From D towards DQG, one inequality at a time: FSiP with Si–F at 1.9 Å, (8e, 8o)

The model geometry is linear, with these bond lengths in Å: Si–F 1.60; Si–P 1.95. From there Si–F is set to 1.9 Å, the pieces moving rigidly. H is the Coulomb Hamiltonian of 8 electrons in the 8 natural orbitals of a ¹A₁ CASSCF/cc-pVDZ solution, with 15 inner orbitals (9 a₁, 3 b₁, 3 b₂) kept full. This finite model is defined by its integrals in double precision, and its lower bounds say nothing about the continuum.

Orbitals (C2v labels; main atomic weights; outer means beyond the valence shells):
1 (a₁): σ(Si–F); F 2p 69%, Si 3s 16%
2 (a₁): mixed σ; P 3p 44%, Si 3s 28%
3 (b₁), 4 (b₂): π(Si–P); P 3p 61%, Si 3p 37%
5 (b₁), 6 (b₂): π*(Si–P); Si 3p 57%, P 3p 39%
7 (a₁): σ*(Si–F, Si–P); Si 3s 38%, P 3p 32%
8 (a₁): partly outer σ

The determinant Φ with occupations |22220000⟩ lies at −729.0270 hartree. E is H's lowest singlet eigenvalue, in millihartree (mEh) from there, and −E will be called the correlation energy. Starting from the D lower bound, how much does each short violated inequality of type Q or G buy?

Energy bounds are rounded outwards (lower ones down, upper ones up). The gaps and percentages that follow come from the printed numbers.

⟨H⟩ is linear in the one- and two-electron density matrices (the moments), so its minimum under conditions that every state obeys is a lower bound, here certified in interval arithmetic. The minimizing moments are called the optimum. With annihilators a, occupations n = a†a and their total N, ⟨B†B⟩ ≥ 0 for any linear combination B of monomials aa (D), a†a† (Q) or a†a (G). The moments are spin-invariant, and obey the sum rules ⟨X(N − 8)⟩ = ⟨XS_z⟩ = 0 for X = 1 or a†a.

Full CI (492 ¹A₁ functions) gives a state Ψ with the leading weights |22220000⟩ 0.872, |22111100⟩ 0.017, |22022000⟩ 0.016, |22200200⟩ 0.016, |21121010⟩ 0.014, |21210110⟩ 0.014 and occupations 1.965, 1.925, 1.919, 1.919, 0.084, 0.084, 0.083, 0.020. Ψ proves E ≤ −118.63 and is numerically exact, so a lower bound's gap to that is its own slack. D gives E ≥ −4352.1, a gap of 3569% of the correlation energy, and DQG gives E ≥ −132.45 (12%, in 0.4 s). Each step below finds a few monomials that expose a violation in the last optimum, imposes the condition on all their combinations (a small block of its matrix), and minimizes again. Progress is given as a share of the way from D to DQG. Moments are uncertified, and those of the D optimum include the occupations 3.612, 3.184, 0.000, 0.000, 0.000, 0.000, 1.086, 0.117.

Step 1. The optimum violates G on orbitals 1 [σ(Si–F)] and 2 [mixed σ]. For B = a†₁↑a₂↓, B†B = (1−n₁↑)n₂↓ = n₂↓ − n₁↑n₂↓ has the mean 0.015 in Ψ, but −3.448 in that optimum. Then E ≥ −3838.2, up by 513.9, and 12% of the way.

Step 2. The optimum violates Q on orbital 1 [σ(Si–F)]. For B = a†₁↑a†₁↓, B†B = (1−n₁↑)(1−n₁↓) = 1 − n₁↑ − n₁↓ + n₁↑n₁↓ has the mean 0.014 in Ψ, but −2.496 in that optimum. Then E ≥ −3209.9, up by 628.3, and 27% of the way.

Step 3. The optimum violates G on orbitals 2 [mixed σ] and 7 [σ*(Si–F, Si–P)]. Take B₁ = a†₇↑a₂↓ and B₂ = a†₂↑a₇↓.
rounded mean of | Ψ | after step 2
B₁†B₁ = n₂↓(1−n₇↑) = n₂↓ − n₂↓n₇↑ | 0.936 | −0.206
B₂†B₂ = (1−n₂↑)n₇↓ = n₇↓ − n₂↑n₇↓ | 0.016 | −0.792
B₁†B₂ = a†₂↓a₇↑a†₂↑a₇↓ = −a†₂↑a†₂↓a₇↓a₇↑ | 0.097 | 2.381
The last column's −0.792 for B₂ is already impossible, and the cross term makes it worse. For B = B₁ − B₂, ⟨B†B⟩ = −0.206 − 0.792 − 2×2.381 = −5.760, against 0.758 in Ψ. Then E ≥ −2888.4, up by 321.5, and 35% of the way.

Step 4. The optimum violates G on orbitals 1 [σ(Si–F)] and 2 [mixed σ]. Take B₁ = a†₁↑a₂↓ and B₂ = a†₂↑a₁↓.
rounded mean of | Ψ | after step 3
B₁†B₁ = (1−n₁↑)n₂↓ = n₂↓ − n₁↑n₂↓ | 0.015 | 0.000
B₂†B₂ = n₁↓(1−n₂↑) = n₁↓ − n₁↓n₂↑ | 0.035 | −0.246
B₁†B₂ = a†₂↓a₁↑a†₂↑a₁↓ = −a†₂↑a†₂↓a₁↓a₁↑ | −0.007 | 1.295
The last column's −0.246 for B₂ is already impossible, and the cross term makes it worse. For B = B₁ − B₂, ⟨B†B⟩ = 0.000 − 0.246 − 2×1.295 = −2.836, against 0.064 in Ψ. Then E ≥ −2753.9, up by 134.5, and 38% of the way.

Step 5. The optimum violates G on orbitals 1 [σ(Si–F)], 4 [π(Si–P)] and 7 [σ*(Si–F, Si–P)]. Take B₁ = a†₇↑a₄↓ and B₂ = a†₁↑a₄↓.
rounded mean of | Ψ | after step 4
B₁†B₁ = n₄↓(1−n₇↑) = n₄↓ − n₄↓n₇↑ | 0.927 | −0.097
B₂†B₂ = (1−n₁↑)n₄↓ = n₄↓ − n₁↑n₄↓ | 0.016 | −0.183
B₁†B₂ = −n₄↓a†₁↑a₇↑ | 0.000 | 0.576
The last column's −0.183 for B₂ is already impossible, and the cross term makes it worse. For B = B₁ − B₂, ⟨B†B⟩ = −0.097 − 0.183 − 2×0.576 = −1.432, against 0.943 in Ψ. Then E ≥ −2753.2, up by 0.7, and 38% of the way.

Step 6. The optimum violates G on orbitals 1 [σ(Si–F)], 3 [π(Si–P)] and 7 [σ*(Si–F, Si–P)]. Take B₁ = a†₇↑a₃↓ and B₂ = a†₁↑a₃↓.
rounded mean of | Ψ | after step 5
B₁†B₁ = n₃↓(1−n₇↑) = n₃↓ − n₃↓n₇↑ | 0.927 | −0.189
B₂†B₂ = (1−n₁↑)n₃↓ = n₃↓ − n₁↑n₃↓ | 0.016 | −0.350
B₁†B₂ = −n₃↓a†₁↑a₇↑ | 0.000 | 1.141
The last column's −0.350 for B₂ is already impossible, and the cross term makes it worse. For B = B₁ − B₂, ⟨B†B⟩ = −0.189 − 0.350 − 2×1.141 = −2.821, against 0.943 in Ψ. Then E ≥ −2559.7, up by 193.5, and 42% of the way.

Step 7. The optimum violates Q on orbital 2 [mixed σ]. For B = a†₂↑a†₂↓, B†B = (1−n₂↑)(1−n₂↓) = 1 − n₂↑ − n₂↓ + n₂↑n₂↓ has the mean 0.018 in Ψ, but −0.669 in that optimum. Then E ≥ −2523.8, up by 35.9, and 43% of the way.

Step 8. The optimum violates G on orbitals 1 [σ(Si–F)], 2 [mixed σ] and 7 [σ*(Si–F, Si–P)]. Take B₁ = a†₁↑a₂↓ and B₂ = a†₁↑a₇↓.
rounded mean of | Ψ | after step 7
B₁†B₁ = (1−n₁↑)n₂↓ = n₂↓ − n₁↑n₂↓ | 0.015 | 0.000
B₂†B₂ = (1−n₁↑)n₇↓ = n₇↓ − n₁↑n₇↓ | 0.010 | −0.095
B₁†B₂ = (1 − n₁↑)a†₂↓a₇↓ | 0.000 | −0.744
The last column's −0.095 for B₂ is already impossible, and the cross term makes it worse. For B = B₁ + B₂, ⟨B†B⟩ = 0.000 − 0.095 − 2×0.744 = −1.583, against 0.025 in Ψ. Then E ≥ −2396.0, up by 127.8, and 46% of the way.

Step 9. The optimum violates G on orbitals 2 [mixed σ] and 4 [π(Si–P)]. For B = a†₂↑a₄↓, B†B = (1−n₂↑)n₄↓ = n₄↓ − n₂↑n₄↓ has the mean 0.028 in Ψ, but −0.444 in that optimum. Then E ≥ −2395.0, up by 1.0, and 46% of the way.

Step 10. The optimum violates G on orbitals 2 [mixed σ] and 3 [π(Si–P)]. For B = a†₂↑a₃↓, B†B = (1−n₂↑)n₃↓ = n₃↓ − n₂↑n₃↓ has the mean 0.028 in Ψ, but −0.886 in that optimum. Then E ≥ −2303.9, up by 91.1, and 49% of the way.

Some later steps, taken in the same way:
step | type | the block's lowest eigenvalue | E ≥ | of the way | gap over −E
15 | G | −0.49 | −1805.0 | 60% | 1422%
20 | G | −0.61 | −1555.8 | 66% | 1211%
30 | G | −0.30 | −1530.7 | 67% | 1190%
40 | G | −0.25 | −1464.3 | 68% | 1134%

At step 10, withdrawing the block of step 1, 2, 3, 4, 5, 6, 7, 8, 9 or 10 would cost under 0.1, 136.4, 384.3, 123.1, 428.6, 428.6, under 0.1, 156.8, 91.1 or 91.1 mEh. After step 40, the whole matrices still have an eigenvalue of −1.2 in Q and −3.7 in G.